Three spinless fermions in a quartic double well, in one dimension

Three spinless fermions (ħ = m = 1) move in the continuum on the whole line, in the potential v(x) = 0.02x⁴ − 0.08x². They have the Gaussian repulsion w(r) = 2 exp(−r²). E is the lowest level, and E′ the second level.

Bounds, including those on v, orbital energies and Onsager's cost, are rounded outwards (lower ones down, upper ones up); a tiny safety margin can shift even round values. Tabulated gaps come from the printed numbers.

Cutting the line at ±6 with Neumann conditions can only lower E, and v ≥ 23.039 outside. With one, two or three particles out there, their repulsion dropped and the rest bounded as below, the energy is at least 0.588 + 23.039 = 23.627, 0.082 + 2 × 23.039 = 46.160 or 3 × 23.039 = 69.117. So a lower bound for |x| < 6 holds on the whole line, up to 23.627.

Inside the cuts, orbitals 1 to 6 have energies of at least 0.082, 0.417, 0.968, 1.611, 2.334, 3.123. Dropping w gives E ≥ 0.082 + 0.417 + 0.968 = 1.467.

Onsager: w is positive definite, so the three particles with countercharges 0.8, 0.8 and 0.8 at −2, 0 and 2 have energy ≥ 0, self-terms included. In place of their repulsion, v gains 0.8w(|x + 2|) + 0.8w(|x|) + 0.8w(|x − 2|), at a cost of ½(3 + 0.8² + 0.8² + 0.8²)w(0) + 1.28w(2) + 0.64w(4) ≤ 4.967. The new levels inside the cuts give E ≥ 1.469 + 1.742 + 2.196 − 4.967 = 0.440, worse than dropping w.

A preliminary trial state gives E ≤ 1.91. Bazley's inequality w ≥ P[P(w + c)⁻¹P]⁻¹P − c holds for any projection P and shift c > 0. If P keeps the orbital products with energy under the cutoff 1.91 + 3c, all others stay at or above 1.91, and a finite matrix gives the bound. Projected singly, the pairs in the orbitals (1,2,3), even or odd under exchange, would trade means for harmonic means:
pair | number | ⟨w⟩ | 1/⟨1/(w + 0.05)⟩ − 0.05
(1,2) odd | 1 | 0.530 − 0.410 ≈ 0.120 | 0.020
(1,3) odd | 1 | 0.491 − 0.294 ≈ 0.197 | 0.035
(2,3) odd | 1 | 0.489 − 0.281 ≈ 0.208 | 0.026
First order is about 1.467 + 0.120 + 0.197 + 0.208 ≈ 1.992. The cutoff 2.06 keeps one state and gives 1.562. The best trial state's main configurations in the first eight orbitals have these uncertified weights.
orbitals | energy | in that matrix's lowest state | in the best trial state
(1,2,3) | 0.082 + 0.417 + 0.968 = 1.467 | 1.0000 | 0.9551
(1,3,4) | 0.082 + 0.968 + 1.611 = 2.661 | left out | 0.0296
(1,2,5) | 0.082 + 0.417 + 2.334 = 2.833 | left out | 0.0071
(1,4,5) | 0.082 + 1.611 + 2.334 = 4.027 | left out | 0.0016
(3,4,5) | 0.968 + 1.611 + 2.334 = 4.913 | left out | 0.0016
(2,3,5) | 0.417 + 0.968 + 2.334 = 3.719 | left out | 0.0013
(2,4,6) | 0.417 + 1.611 + 3.123 = 5.151 | left out | 0.0010
all others | – | under 0.0005 | 0.0027

Rayleigh–Ritz with walls at ±6 gives upper bounds, and gaps are relative to w's effect, 0.436.
c | cutoff | Neumann states | lower | upper | gap | time
0.05 | 2.06 | 1 | 1.56 | 2.00 | 101% | 20 ms
0.3 | 2.81 | 3 | 1.74 | 1.95 | 48% | 20 ms
0.7 | 4.01 | 8 | 1.836 | 1.933 | 22% | 30 ms
1.5 | 6.41 | 28 | 1.888 | 1.912 | 5.5% | 30 ms
3 | 10.91 | 99 | 1.9023 | 1.9034 | 0.25% | 40 ms
5 | 16.91 | 273 | 1.903025 | 1.903049 | 0.0055% | 70 ms
10 | 31.91 | 1176 | 1.9030384 | 1.9030423 | 0.00089% | 0.69 s
At the fixed cutoff 16.91, c = 0.25 gives 1.902769, c = 2.5 gives 1.903007, c = 5 gives 1.903025 and c = 5.5 gives only the omitted states' 16.91 − 3 × 5.5 = 0.41. Altogether 1.9030384 ≤ E ≤ 1.9030423. Even without w, the enclosures of the orbital energies would leave a gap of 3.1×10⁻⁶.

The same method encloses the other states.
state | bound without w (inside the cuts) | main orbitals and weight | lower | upper | minus E
second level | 2.110 | (1,2,4), 95% | 2.6111840 | 2.6111879 | [0.7081417, 0.7081495]
third level | 2.661 | (1,3,4), 89% | 3.2180062 | 3.2180101 | [1.3149639, 1.3149717]

Other repulsions give:
w | E | E′ − E
0.2 exp(−r²) | [1.52036, 1.52038] | [0.65002, 0.65005]
0.5 exp(−r²) | [1.59352, 1.59354] | [0.66083, 0.66086]
exp(−r²) | [1.70638, 1.70639] | [0.67778, 0.67781]
3 exp(−r²) | [2.06845, 2.06847] | [0.73433, 0.73437]